CH₃⁸⁺ as a chain of two pairs: a two-sided bound from Temple's inequality, with the next level bounded by Sturmians

An electron moves around these fixed nuclei, with positions (x, y, z) in bohr:
  1: charge 6 at (0, 0, −0.012)
  2: charge 1 at (0, 0, 0.348)
  3: charge 1 at (0, 0, 0.888)
  4: charge 1 at (0, 0, 1.248)
E is the ground-state energy. In atomic units, without the constant repulsion between the nuclei, H = −∇²/2 + V, where V is the sum over the nuclei of −(charge)/(distance from the nucleus). Write Δ for ∇².
A variational calculation with many Gaussians gives E ≈ −22.673 (computed). It guides the search, but the proof does not rely on it. The task is to bound E from both sides, without a basis set. Proved bounds are rounded outwards at each step, and the window comes from the printed bounds.

Let E₁ be the next level among states that are even in x and y, as the lowest one is. On these states (H − E)(H − E₁) ≥ 0, as no level lies between. For a trial state with mean ⟨H⟩ < E₁ and variance σ² = ⟨H²⟩ − ⟨H⟩², that gives
  ⟨H⟩ − σ²/(E₁ − ⟨H⟩) ≤ E ≤ ⟨H⟩ (Temple's inequality).
E₁ may be replaced by a proved lower bound that is still above ⟨H⟩, but not by a variational estimate, which is too high. So first bound E₁ from below.

Let T = (k² − ∇²)/2. By the Birman–Schwinger principle, H has as many levels below −k²/2 as −kT⁻¹V has eigenvalues above k. For one nucleus of charge Z, that operator's eigenvalues are Z/n, and its eigenfunctions are the Sturmians of shell n, which are hydrogen-like orbitals that all have the exponent k. Keep the shells n ≤ N on each nucleus, and raise its other eigenvalues to Z/(N + 1). In the inner product ⟨f|T|g⟩, that gives
  −kT⁻¹V ≤ C + F,
where the number C is the sum of Z/(N + 1) over the nuclei, and F is the sum of Z(1/n − 1/(N + 1)) times the projection on each shell that is kept. F has finite rank, so its eigenvalues are those of a small matrix of the Sturmians' overlaps. These are polynomials times exponentials, such as (1 + kR) exp(−kR) for two 1s Sturmians a distance R apart. If C plus F's second largest eigenvalue on these states is at most k, then E₁ ≥ −k²/2. Here are the smallest such k, rounded up, as shells are added:
  N | size of the matrix | C | k | F's two largest eigenvalues | −k²/2, rounded down
  1 | 4 | 4.500 | 5.24 | 3.113, 0.738 | −13.8
  2 | 12 | 3.000 | 4.59 | 4.300, 1.588 | −10.6
One more step, not shown, raises the bound by less than 5% of its distance from the computed E, so it is not kept. At k = 4.59, the condition was verified in interval arithmetic, which proves E₁ ≥ −10.6.

Terms that are alike share a coefficient, and are written as sums:
  Σ is over all the nuclei
  Σ_A is over nucleus 1
  Σ_B is over nucleus 2
  Σ_C is over nucleus 3
  Σ_D is over nucleus 4
  Σ_K is over the pair (1, 2), 0.36 apart
  Σ_L is over the pair (3, 4), 0.36 apart
  Σ_M is over the pair (2, 3), 0.54 apart
Inside a sum, a is the electron's distance from the first nucleus and b from the second. So |∇a| = 1 and Δa = 2/a, and c = ∇a·∇b is the cosine of the angle between the directions to the two nuclei. Also r² = x² + y² + z².

Now take ψ = P, with P a combination of Slater-like functions, so that Hψ = VP − ΔP/2. The variance is the mean square of Hψ/ψ − ⟨H⟩, the deviation of the local energy. The tables of regions show where that is large, but do not steer the search. Each round scans a fixed list of functions, with exponents and constants sized from the variational calculation, skipping any that are nearly combinations of those in use. Of the candidates that do not raise ⟨H⟩ too far, it keeps the one that gives the least σ². The others shown are sampled afterwards, favouring a low σ² or ⟨H⟩ but leaving out near-ties with the one kept. These rounds are only computed, and the last state is then treated rigorously.

Using the computed E, draw an exponent at random near 0.9√(−2E), and round it. Start with equal orbitals on all the nuclei, P = Σ(exp(−6.3a)).
Then ⟨H⟩ ≈ −10.381 and σ² ≈ 560. As ⟨H⟩ is above −10.6, this gives no lower bound yet.

Round 1. The variance comes from these regions:
  region | probability | share of σ² | mean deviation there
  within 0.1 of nucleus 1 | 3% | 2% | −21
  within 0.1 of nucleus 2 | 3% | 23% | 43
  within 0.1 of nucleus 3 | 3% | 27% | 50
  within 0.1 of nucleus 4 | 3% | 29% | 60
  in between | 63% | 14% | −2
  over 0.3 from every nucleus | 25% | 5% | −9
Some of the candidates have these Laplacians:
  f = Σ_D(exp(−6.3a)/(0.2 + a)), Δf = Σ_D((−12.6/(a(0.2 + a)) + 39.69/(0.2 + a) − 2/(a(0.2 + a)²) + 12.6/(0.2 + a)² + 2/(0.2 + a)³) exp(−6.3a)).
  f = Σ_A(exp(−6.3a)), Δf = Σ_A((39.69 − 12.6/a) exp(−6.3a)).
  f = Σ_M((b² − a²) exp(−20b)), Δf = Σ_M((40a²/b − 120b − 400a² + 80ac + 400b²) exp(−20b)).
  f = Σ_B(a exp(−6.3a)), Δf = Σ_B((2/a − 25.2 + 39.69a) exp(−6.3a)).
  f = Σ_B(a² exp(−6.3a)), Δf = Σ_B((6 − 37.8a + 39.69a²) exp(−6.3a)).
With the coefficients that minimize σ² for each of the 90 candidates, the results include:
  function | its coefficient | ⟨H⟩ | σ²
  Σ_D(exp(−6.3a)/(0.2 + a)) | −0.11 | −11.91 | 450
  Σ_A(exp(−6.3a)) | 84 | −22.56 | 5.30
  Σ_M((b² − a²) exp(−20b)) | 1.3 | −10.81 | 455
  Σ_B(a exp(−6.3a)) | 12 | −14.74 | 176
  Σ_B(a² exp(−6.3a)) | 94 | −13.85 | 96.5
Keep Σ_A(exp(−6.3a)). Rounded, P = Σ(exp(−6.3a)) + 80 Σ_A(exp(−6.3a)).
Then ⟨H⟩ ≈ −22.57 and σ² ≈ 5.3. Temple's correction is about 5.3/12 ≈ 0.44.

Round 2. The variance comes from these regions:
  region | probability | share of σ² | mean deviation there
  within 0.1 of nucleus 1 | 13% | 52% | 2.9
  within 0.1 of nucleus 2 | under 0.5% | 7% | −9
  within 0.1 of nucleus 3 | under 0.5% | 3% | 41
  within 0.1 of nucleus 4 | under 0.5% | 4% | 70
  in between | 63% | 31% | −0.5
  over 0.3 from every nucleus | 24% | 3% | −0.2
Some of the candidates have these Laplacians:
  f = Σ_K((a² − b²) exp(−10a)), Δf = Σ_K((−60a + 20b²/a + 100a² − 100b² + 40bc) exp(−10a)).
  f = Σ_K(exp(−5.04a − 1.26b)), Δf = Σ_K((−10.08/a − 2.52/b + 1.5876(17 + 8c)) exp(−5.04a − 1.26b)).
  f = Σ_K(exp(−6.3b)/(0.5 + a)), Δf = Σ_K((−12.6/(b(0.5 + a)) + 39.69/(0.5 + a) − 2/(a(0.5 + a)²) + 12.6c/(0.5 + a)² + 2/(0.5 + a)³) exp(−6.3b)).
  f = Σ_M(exp(−6.3a)/(0.5 + b)), Δf = Σ_M((−12.6/(a(0.5 + b)) + 39.69/(0.5 + b) − 2/(b(0.5 + b)²) + 12.6c/(0.5 + b)² + 2/(0.5 + b)³) exp(−6.3a)).
  f = Σ_M(exp(−3.15a − 6.3b)), Δf = Σ_M((−6.3/a − 12.6/b + 9.9225(5 + 4c)) exp(−3.15a − 6.3b)).
  f = Σ_K(exp(−3.15a − 3.15b)), Δf = Σ_K((−6.3/a − 6.3/b + 19.845(1 + c)) exp(−3.15a − 3.15b)).
With the coefficients that minimize σ² for each of the 89 candidates, the results include:
  function | its coefficient | ⟨H⟩ | σ²
  Σ_K((a² − b²) exp(−10a)) | 50 | −22.613 | 2.42
  Σ_K(exp(−5.04a − 1.26b)) | 73 | −22.663 | 0.402
  Σ_K(exp(−6.3b)/(0.5 + a)) | 130 | −22.614 | 3.61
  Σ_M(exp(−6.3a)/(0.5 + b)) | 17 | −22.604 | 4.18
  Σ_M(exp(−3.15a − 6.3b)) | −3.4 | −22.565 | 5.17
  Σ_K(exp(−3.15a − 3.15b)) | −130 | −22.668 | 0.374
Keep Σ_K(exp(−3.15a − 3.15b)). Rounded, P = Σ(exp(−6.3a)) − 550 Σ_A(exp(−6.3a)) − 130 Σ_K(exp(−3.15a − 3.15b)).
Then ⟨H⟩ ≈ −22.668 and σ² ≈ 0.38. Temple's correction is about 0.38/12 ≈ 0.032.

Round 3. The variance comes from these regions:
  region | probability | share of σ² | mean deviation there
  within 0.1 of nucleus 1 | 12% | 28% | 0.3
  within 0.1 of nucleus 2 | 1% | 33% | 3.2
  within 0.1 of nucleus 3 | under 0.5% | 3% | −34
  within 0.1 of nucleus 4 | under 0.5% | 1% | 150
  in between | 63% | 24% | −0.13
  over 0.3 from every nucleus | 24% | 11% | 0.07
Some of the candidates have these Laplacians:
  f = Σ_K(exp(−3.15a − 6.3b)), Δf = Σ_K((−6.3/a − 12.6/b + 9.9225(5 + 4c)) exp(−3.15a − 6.3b)).
  f = Σ_D(a² exp(−10a)), Δf = Σ_D((6 − 60a + 100a²) exp(−10a)).
  f = Σ_C(a² exp(−10a)), Δf = Σ_C((6 − 60a + 100a²) exp(−10a)).
  f = Σ_M((a − b) exp(−6.3a)), Δf = Σ_M((2/a − 12.6(a − b)/a − 2/b + 12.6(c − 1) + 39.69(a − b)) exp(−6.3a)).
With the coefficients that minimize σ² for each of the 88 candidates, the results include:
  function | its coefficient | ⟨H⟩ | σ²
  Σ_K(exp(−3.15a − 6.3b)) | −61 | −22.6706 | 0.113
  Σ_D(a² exp(−10a)) | no gain (meaning under about 1%)
  Σ_C(a² exp(−10a)) | no gain
  Σ_M((a − b) exp(−6.3a)) | 27 | −22.6710 | 0.161
Keep Σ_K(exp(−3.15a − 6.3b)). Rounded, P = Σ(exp(−6.3a)) + 740 Σ_A(exp(−6.3a)) + 225 Σ_K(exp(−3.15a − 3.15b)) − 60 Σ_K(exp(−3.15a − 6.3b)).
Then ⟨H⟩ ≈ −22.6706 and σ² ≈ 0.11. Temple's correction is about 0.11/12 ≈ 0.0092.

Round 4. The variance comes from these regions:
  region | probability | share of σ² | mean deviation there
  within 0.1 of nucleus 1 | 12% | 21% | −0.11
  within 0.1 of nucleus 2 | 1% | 8% | 0.5
  within 0.1 of nucleus 4 | under 0.5% | 1% | 33
  over 0.3 from every nucleus | 24% | 28% | 0.24
  elsewhere | 63% | 42% | −0.08
Some of the candidates have these Laplacians:
  f = Σ_K((a − b) exp(−6.3a)), Δf = Σ_K((2/a − 12.6(a − b)/a − 2/b + 12.6(c − 1) + 39.69(a − b)) exp(−6.3a)).
  f = Σ_L((b² − a²) exp(−20b)), Δf = Σ_L((40a²/b − 120b − 400a² + 80ac + 400b²) exp(−20b)).
  f = Σ_K(b² exp(−6.3a)), Δf = Σ_K((6 − 12.6b²/a + 39.69b² − 25.2bc) exp(−6.3a)).
  f = Σ_M((a² − b²) exp(−20a)), Δf = Σ_M((−120a + 40b²/a + 400a² − 400b² + 80bc) exp(−20a)).
  f = exp(−6.3√(0.05 + r²)), Δf = (39.69r²/(0.05 + r²) + 6.3r²/((0.05 + r²)√(0.05 + r²)) − 18.9/√(0.05 + r²)) exp(−6.3√(0.05 + r²)).
  f = z² exp(−6.3√(0.1 + r²))/(0.1 + r²), Δf = (2/(0.1 + r²) − 44.1z²/((0.1 + r²)√(0.1 + r²)) − 14z²/(0.1 + r²)² + 39.69r²z²/(0.1 + r²)² + 31.5r²z²/((0.1 + r²)²√(0.1 + r²)) + 8r²z²/(0.1 + r²)³) exp(−6.3√(0.1 + r²)).
With the coefficients that minimize σ² for each of the 87 candidates, the results include:
  function | its coefficient | ⟨H⟩ | σ²
  Σ_K((a − b) exp(−6.3a)) | 46 | −22.6708 | 0.0756
  Σ_L((b² − a²) exp(−20b)) | 2.8 | −22.6706 | 0.112
  Σ_K(b² exp(−6.3a)) | −37 | −22.6721 | 0.0882
  Σ_M((a² − b²) exp(−20a)) | −12 | −22.6704 | 0.0940
  exp(−6.3√(0.05 + r²)) | 22 | −22.6699 | 0.0937
  z² exp(−6.3√(0.1 + r²))/(0.1 + r²) | −88 | −22.6715 | 0.0684
Keep z² exp(−6.3√(0.1 + r²))/(0.1 + r²). Rounded, P = Σ(exp(−6.3a)) + 740 Σ_A(exp(−6.3a)) + 236 Σ_K(exp(−3.15a − 3.15b)) − 64 Σ_K(exp(−3.15a − 6.3b)) − 90z² exp(−6.3√(0.1 + r²))/(0.1 + r²).
Then ⟨H⟩ ≈ −22.6715 and σ² ≈ 0.068. Temple's correction is about 0.068/12 ≈ 0.0057.
One more round finds a smaller σ², but it is below the search's preset floor on σ², so that state is not kept, and the search stops.

For the last state kept, integration with interval arithmetic on boxes, with separate bounds at the nuclei and far away, gives −22.67175 ≤ ⟨H⟩ ≤ −22.67123 and σ² ≤ 0.0688. Temple's correction is at most 0.0688/12.0 ≤ 0.00574, which proves −22.67749 ≤ E ≤ −22.67123, a window of 0.0063.